Is Seidl's plan optimal for four electrons with a softened Coulomb repulsion?

On a continuous line, the unit cells from x = 0 to 13 have constant densities ρ = A 0.5, B 0.45, C 0.3, D 0.15, E 0.1, F 0.2, G 0.35, H 0.5, J 0.5, K 0.4, L 0.25, M 0.15, P 0.15. Pairs at distance d repel with w = 1/√(d² + 6.25). V is the least mean repulsion of any plan, a joint distribution of the 4 positions with density ρ.

Bounds on V are rounded outwards (lower ones down, upper ones up), and percentages come from the printed numbers. Numbers after “at least” are rounded down, and those after “within” up, as is the constant κ.

With ∫xρ = 24.05 and ∫x²ρ ≈ 199.23, the mean d² of a pair is at most (2/3)(199.23 − 578.4/4) ≈ 36.4, which would need a fixed centre of mass. As w is falling and convex in d², V ≥ 0.918.

The running totals of ρ are 0.5, 0.95, 1.25, 1.4, 1.5, 1.7, 2.05, 2.55, 3.05, 3.45, 3.7, 3.85, 4. Seidl's plan puts particles where they reach t, t + 1, t + 2 and t + 3, for t uniform in (0, 1), moving linearly through
t | positions | repulsion, at the unrounded positions
0 | 0, 2.17, 6.86, 8.9 | 1.185
0.05 | 0.1, 2.33, 7, 9 | 1.184
0.25 | 0.5, 3, 7.4, 9.5 | 1.174
0.4 | 0.8, 4, 7.7, 9.88 | 1.171
0.45 | 0.9, 4.5, 7.8, 10 | 1.178
0.5 | 1, 5, 7.9, 10.2 | 1.182
0.55 | 1.11, 5.25, 8, 10.4 | 1.180
0.7 | 1.44, 6, 8.3, 11 | 1.176
0.85 | 1.78, 6.43, 8.6, 12 | 1.125
0.95 | 2, 6.71, 8.8, 12.67 | 1.096
1 | 2.17, 6.86, 8.9, 13 | 1.086
Integrating over t gives V ≤ 1.16194. The plan would be optimal if w were convex in d, but w is concave below d ≈ 1.77. The tangent at d = 3.19 stays under w down to 0, and using it on that stretch makes w convex and gives V ≥ 1.15388. The two differ because neighbours come within 2.00.

A plan on cell centres becomes a continuous one, with the same distances, when all particles slide together across their cells. This one gives V ≤ 1.1710:
probability | cells | d | repulsion, rounded
0.05 | ACGJ | 2, 6, 8, 4, 6, 2 | 0.31235 + 0.15385 + 0.11931 + 0.21200 + 0.15385 + 0.31235 = 1.26371
0.2 | ACHK | 2, 7, 9, 5, 7, 2 | 0.31235 + 0.13453 + 0.10706 + 0.17889 + 0.13453 + 0.31235 = 1.17971
0.15 | ADHK | 3, 7, 9, 4, 6, 2 | 0.25607 + 0.13453 + 0.10706 + 0.21200 + 0.15385 + 0.31235 = 1.17586
0.05 | AEHK | 4, 7, 9, 3, 5, 2 | 0.21200 + 0.13453 + 0.10706 + 0.25607 + 0.17889 + 0.31235 = 1.20090
0.05 | AEHL | 4, 7, 10, 3, 6, 3 | 0.21200 + 0.13453 + 0.09701 + 0.25607 + 0.15385 + 0.25607 = 1.10953
0.05 | BFHL | 4, 6, 9, 2, 5, 3 | 0.21200 + 0.15385 + 0.10706 + 0.31235 + 0.17889 + 0.25607 = 1.22022
0.15 | BFJL | 4, 7, 9, 3, 5, 2 | 0.21200 + 0.13453 + 0.10706 + 0.25607 + 0.17889 + 0.31235 = 1.20090
0.15 | BGJM | 5, 7, 10, 2, 5, 3 | 0.17889 + 0.13453 + 0.09701 + 0.31235 + 0.17889 + 0.25607 = 1.15774
0.1 | BGJP | 5, 7, 11, 2, 6, 4 | 0.17889 + 0.13453 + 0.08865 + 0.31235 + 0.15385 + 0.21200 = 1.08027
0.05 | CGJP | 4, 6, 10, 2, 6, 4 | 0.21200 + 0.15385 + 0.09701 + 0.31235 + 0.15385 + 0.21200 = 1.14106

For a lower bound, take any plan and round each coordinate up or down at random, independently and without bias, to a mesh of spacing h. That adds a variance of h²/6 on average, so if w″ ≤ κ the repulsion rises by at most κh²/6 for each pair, or κh² in all. Here w″ peaks at d² = 9.375, and κ = 0.013 suffices. Whatever the plan, each cell's weight goes equally to its ends, giving node occupations m. So for any potential u on the nodes, the rounded plan costs at least the mesh bound, Σmu + min(repulsion − Σu), minimized over all their configurations. For h = 1, with an optimal u rounded:
x = 0, 1, 2, 3, 4, 5, 6, 7, 8, 9, 10, 11, 12, 13: m = 0.25, 0.475, 0.375, 0.225, 0.125, 0.15, 0.275, 0.425, 0.5, 0.45, 0.325, 0.2, 0.15, 0.075; u = 0.0994, 0.1851, 0.2475, 0.2437, 0.2398, 0.2649, 0.3131, 0.3613, 0.3651, 0.3336, 0.248, 0.1566, 0.0775, 0
Rounded down, Σmu is 1.02599 and the minimum is 0.13775, with particles at 1, 3, 7 and 10.

Finer meshes, with upper bounds from sliding plans across cells of side h (the best of which stands for V in gap/V), give
h | nodes | mesh bound | κh², rounded up | V ≥ | V ≤ | gap/V | time
1 | 14 | 1.1637 | 0.0130 | 1.1507 | 1.1710 | 1.7% | 0.01 s
1/2 | 27 | 1.1619 | 0.0033 | 1.1586 | 1.1649 | 0.54% | 0.03 s
1/4 | 53 | 1.16181 | 0.00082 | 1.16099 | 1.16276 | 0.15% | 0.2 s
1/8 | 105 | 1.16194 | 0.00021 | 1.16173 | 1.16212 | 0.034% | 2 s

The best of these bounds are 1.16173 ≤ V ≤ 1.16194, so Seidl's plan is within 0.019%, but not proved optimal. Changing the range in w = 1/√(d² + s), and taking the better of the mesh h = 1/8 and the bounds from Seidl's plan:
s | V ≥ | V ≤ | Seidl's plan | which is
1 | 1.3954 | 1.3955 | 1.3955 | optimal, as the tangent at d = 1.28 leaves w unchanged at all its distances
2.25 | 1.3216 | 1.3217 | 1.3217 | optimal, as the tangent at d = 1.91 leaves w unchanged at all its distances
16 | 0.95416 | 0.95430 | 0.95666 | too high by at least 0.24%
56.25 | 0.649686 | 0.649723 | 0.654143 | too high by at least 0.68%